A nuclear rotor with two frozen quasiparticles at spin 13: bounds from sums of squares

A rigid core with rotational constants a_k = 6, 3, 1 carries a fixed angular momentum j = (11/2, 0, 9/2). Its energy is Σ a_k (S_k − j_k)², less the constant 201.75. On the 27 states of S = 13, with [S_x, S_y] = iS_z,
H = 6 S_x² + 3 S_y² + S_z² − 66 S_x − 9 S_z.
Bound the lowest eigenvalue E.

Bounds are rounded outwards (lower ones down, upper ones up). Gaps and percentages come from the printed numbers, unless stated otherwise.

A coherent state along the unit vector n has ⟨S_x²⟩ = 162.5 n_x² + 6.5, so ⟨H⟩ = 975 n_x² + 487.5 n_y² + 162.5 n_z² − 858 n_x − 117 n_z + 65. At n = (0.49, 0, √0.7599), E ≤ −99.83. At the unrounded minimum the curvatures of ⟨H⟩/S are 60.310 and 105.57, so harmonic fluctuations would lower its −99.835 by (√105.57 − √60.310)²/4, to −101.408 (uncertified). With m the projection on the unrounded best n, the states m = 12 and 11 lie 82.9 and 162 above m = 13, and |⟨13|H|11⟩| ≈ 16.3. Mixing m ≥ 11 gives E ≤ −101.484, m ≥ 9 gives E ≤ −101.558 and m ≥ 5 gives E ≤ −101.564.

Berezin–Lieb. H is an integral over coherent-state projectors, which resolve the identity, of a function found by S_x → 14 n_x and S_x² → 14·14.5 n_x² − 7. So E is at least that function's minimum on the sphere. The function is 1218 n_x² + 609 n_y² + 203 n_z² − 924 n_x − 126 n_z − 70. Adding −133.98 (n² − 1) and completing squares, E ≥ −70 + 133.98 − 462²/1084.02 − 63²/69.02 ≥ −190.43.

Real squares. Adding −0.63 times the Casimir S_x² + S_y² + S_z² = 182 gives H − 114.66 = 5.37 S_x² + 2.37 S_y² + 0.37 S_z² − 66 S_x − 9 S_z. Completing each square, E ≥ 114.66 − 33²/5.37 − 4.5²/0.37 ≥ −142.87. Equality would need the sharp values S_x ≈ 6.15, S_y = 0 and S_z ≈ 12.2, against ΔS_x ΔS_y ≥ |⟨S_z⟩|/2 ≈ 6.1.

Complex squares are positive too, and bring in the commutators:
A = 5.2463 S_x + 3.4085 iS_y − 32.95575, A†A = 27.52366369 S_x² + 11.61787225 S_y² − 345.79150245 S_x − 17.88201355 S_z + 1086.0814580625,
B = 0.2463 S_z − 0.0885 iS_y − 2.79575, B†B = 0.00783225 S_y² + 0.06066369 S_z² − 0.02179755 S_x − 1.37718645 S_z + 7.8162180625.
With −0.7537 times the Casimir,
H − 137.1734 = 5.2463 S_x² + 2.2463 S_y² + 0.2463 S_z² − 66 S_x − 9 S_z = A†A/5.2463 + B†B/0.2463 + r S_y² − 32.95575²/5.2463 − 2.79575²/0.2463,
where r = 2.2463 − 3.4085²/5.2463 − 0.0885²/0.2463 ≈ 1.2×10⁻⁵ > 0. So E ≥ 137.1734 − 32.95575²/5.2463 − 2.79575²/0.2463 ≥ −101.580.

Diagonalization gives E ≤ −101.56422, which is about 1.73 below the best coherent state's −99.835. Gaps are shares of that 1.73. The ground state's unrounded moments give ⟨A†A/5.2463⟩ ≈ 0.00042, ⟨B†B/0.2463⟩ ≈ 0.015 and ⟨r S_y²⟩ ≈ 0.00010. The harmonic estimate is too high by 9.0%. The best sums of squares of polynomials of degree d in the spin give these bounds, beside the (uncertified) moments of their dual solutions. Each row has its own certificate, which isn't printed, so d = 1 can beat the rounded squares above.
d | operators | E ≥ | gap | ⟨S_x²⟩ | ⟨S_y²⟩ | ⟨S_z²⟩ | ⟨S_x⟩ | ⟨S_z⟩ | time
1 | 4 | −101.57960 | 0.89% | 43.15 | 8.74 | 130.11 | 6.28 | 11.36 | 20 ms
2 | 9 | −101.56424 | 0.0012% | 43.16 | 8.72 | 130.12 | 6.28 | 11.35 | 50 ms
exact | – | −101.56423 | – | 43.16 | 8.72 | 130.12 | 6.28 | 11.35 | –

For other spins, with the linear terms multiplied by S/13, the energy, that scale and each method's gap are below. The row S = 13 uses the figures above, and the others unrounded ones.
S | E ≤ | scale | Berezin–Lieb | real squares | d = 1 | d = 2
3 | 3.14 | 0.373 | 6247% | 2480% | 715% | 2.1%
13/2 | −13.17 | 0.840 | 5513% | 2438% | 0.94% | ≤0.01%
13 | −101.56 | 1.73 | 5137% | 2388% | 0.89% | 0.0012%
26 | −504.65 | 3.51 | 4957% | 2363% | 0.53% | ≤0.01%
52 | −2216.08 | 7.07 | 4867% | 2352% | 0.28% | ≤0.01%